Necessary and sufficient conditions for the finite-range well r(1 − r³) to bind

In the continuum in three dimensions, H = −∇² − g v(r) (ħ = 1, mass ½), with v(r) = r(1 − r³) for r < 1 and v = 0 beyond. For angular momenta ℓ = 0, 1, 2, 4, 5, 7 and 10, bound the coupling at which the first bound state appears.

Bounds and their coefficients are rounded outwards (lower bounds down, sufficient couplings up). The table of lower bounds and the errors come from the printed numbers.

With t = ln r and λ = ℓ + ½, a sector binds exactly when some w(t), which stands for √r times the radial function, has ∫(w′² + λ²w²) dt < g∫q w² dt, where q = r²v. Hölder's inequality and the sharp Sobolev inequality on the line then require g^p I(p) ≥ C(2λ)^(2p−1), with I(p) = ∫q^p dt and C = p^p Γ(p)²/((p − 1)^(p−1) Γ(2p)) (Glaser–Martin–Grosse–Thirring). p = 1 is Bargmann's condition.

I(1) = ∫₀¹ [r² − r⁵] dr = 1/3 − 1/6 = 1/6 ≈ 0.166667, so g ≥ 12λ
I(5/4) ≈ 0.103004, so g ≥ 15.888λ^(6/5)
I(3/2) ≈ 0.0654498, so g ≥ 15.724λ^(4/3)
I(2) = ∫₀¹ [r⁵ − 2r⁸ + r¹¹] dr = 1/6 − 2/9 + 1/12 = 1/36 ≈ 0.0277778, so g ≥ 13.856λ^(3/2)
I(3) = ∫₀¹ [r⁸ − 3r¹¹ + 3r¹⁴ − r¹⁷] dr = 1/9 − 1/4 + 1/5 − 1/18 = 1/180 ≈ 0.00555556, so g ≥ 10.902λ^(5/3)
I(4) = ∫₀¹ [r¹¹ − 4r¹⁴ + 6r¹⁷ − 4r²⁰ + r²³] dr = 1/12 − 4/15 + 1/3 − 4/21 + 1/24 = 1/840 ≈ 0.001190476, so g ≥ 9.2376λ^(7/4)
I(6) = ∫₀¹ [r¹⁷ − 6r²⁰ + 15r²³ − 20r²⁶ + 15r²⁹ − 6r³² + r³⁵] dr = 1/18 − 2/7 + 5/8 − 20/27 + 1/2 − 2/11 + 1/36 = 1/16632 ≈ 0.0000601251, so g ≥ 7.5380λ^(11/6)
p → ∞ is Hardy's bound. q peaks at r ≈ 0.794, where dq/dr = 3r² − 6r⁵ vanishes, and q ≤ 0.25 gives g ≥ 4λ².

The resulting lower bounds on g are:
ℓ | p = 1 | 5/4 | 3/2 | 2 | 3 | 4 | 6 | ∞
0 | 6.00 | 6.91 | 6.24 | 4.89 | 3.43 | 2.74 | 2.11 | 1.00
1 | 18.0 | 25.8 | 26.99 | 25.4 | 21.4 | 18.7 | 15.8 | 9.00
2 | 30.0 | 47.7 | 53.3 | 54.7 | 50.2 | 45.9 | 40.4 | 25.0
4 | 54.0 | 96.5 | 116 | 132.2 | 133.7 | 128 | 118 | 81.0
5 | 66.0 | 122 | 152 | 178 | 186.8 | 182.4 | 171 | 121
7 | 90.0 | 178 | 230 | 284 | 313.2 | 313.9 | 303 | 225
10 | 126 | 266 | 361 | 471 | 548 | 565.7 | 561 | 441

Martin's s-wave condition is g² ∫v dr ∫r²v dr ≥ 1. Here ∫v dr = 1/2 − 1/5 = 3/10 = 0.3 and ∫r²v dr = 1/4 − 1/7 = 3/28 ≈ 0.107143, so g ≥ 5.57.

Any trial w gives a sufficient coupling, the left side's integral over the right's. Calogero's has a kink at r = R, and the Sobolev optimizers are smooth.
ℓ = 0: √min(r/R, R/r) with R = 0.68 gives 1/0.13104, or 7.64. √sech(ln(r/0.63)) gives (3π/8)/0.157694, or 7.48.
ℓ = 1: min(r/R, R/r)^(3/2) with R = 0.71 gives 3/0.091396, or 32.9. √sech(3 ln(r/0.68)) gives (9π/8)/0.126244, or 28.00.
ℓ = 2: min(r/R, R/r)^(5/2) with R = 0.73 gives 5/0.069751, or 71.7. sech(5 ln(r/0.69)/2) gives (20/3)/0.116382, or 57.29.
ℓ = 4: min(r/R, R/r)^(9/2) with R = 0.75 gives 9/0.046791, or 193. sech(9 ln(r/0.73)/2) gives 12/0.0852052, or 140.9.
ℓ = 5: min(r/R, R/r)^(11/2) with R = 0.76 gives 11/0.040017, or 275. sech²(11 ln(r/0.72)/4) gives (88/5)/0.0912140, or 193.0.
ℓ = 7: min(r/R, R/r)^(15/2) with R = 0.77 gives 15/0.030875, or 486. sech²(15 ln(r/0.74)/4) gives 24/0.0742954, or 323.1.
ℓ = 10: min(r/R, R/r)^(21/2) with R = 0.78 gives 21/0.022843, or 920. sech³(7 ln(r/0.75)/2) gives (192/5)/0.0665590, or 577.0.

A validated node count gives the true thresholds, and relative errors are measured from the middle of its interval. The table has them for the better upper bound and for the best finite p above. Its last columns share out the latter's loss, unless that is negligible, between the two inequalities, in the true state (uncertified).
ℓ | between | upper bound's error | p | its error | Hölder's share | Sobolev's
0 | 7.134 and 7.135 | 4.8% | 5/4 | 3.1% | 86% | 14%
1 | 27.847 and 27.848 | 0.55% | 3/2 | 3.1% | 86% | 14%
2 | 56.764 and 56.765 | 0.93% | 2 | 3.6% | 82% | 18%
4 | 138.56 and 138.57 | 1.7% | 3 | 3.5% | 73% | 27%
5 | 191.35 and 191.36 | 0.86% | 3 | 2.4% | 77% | 23%
7 | 320.64 and 320.65 | 0.77% | 4 | 2.1% | 70% | 30%
10 | 573.99 and 574.00 | 0.52% | 4 | 1.4% | 74% | 26%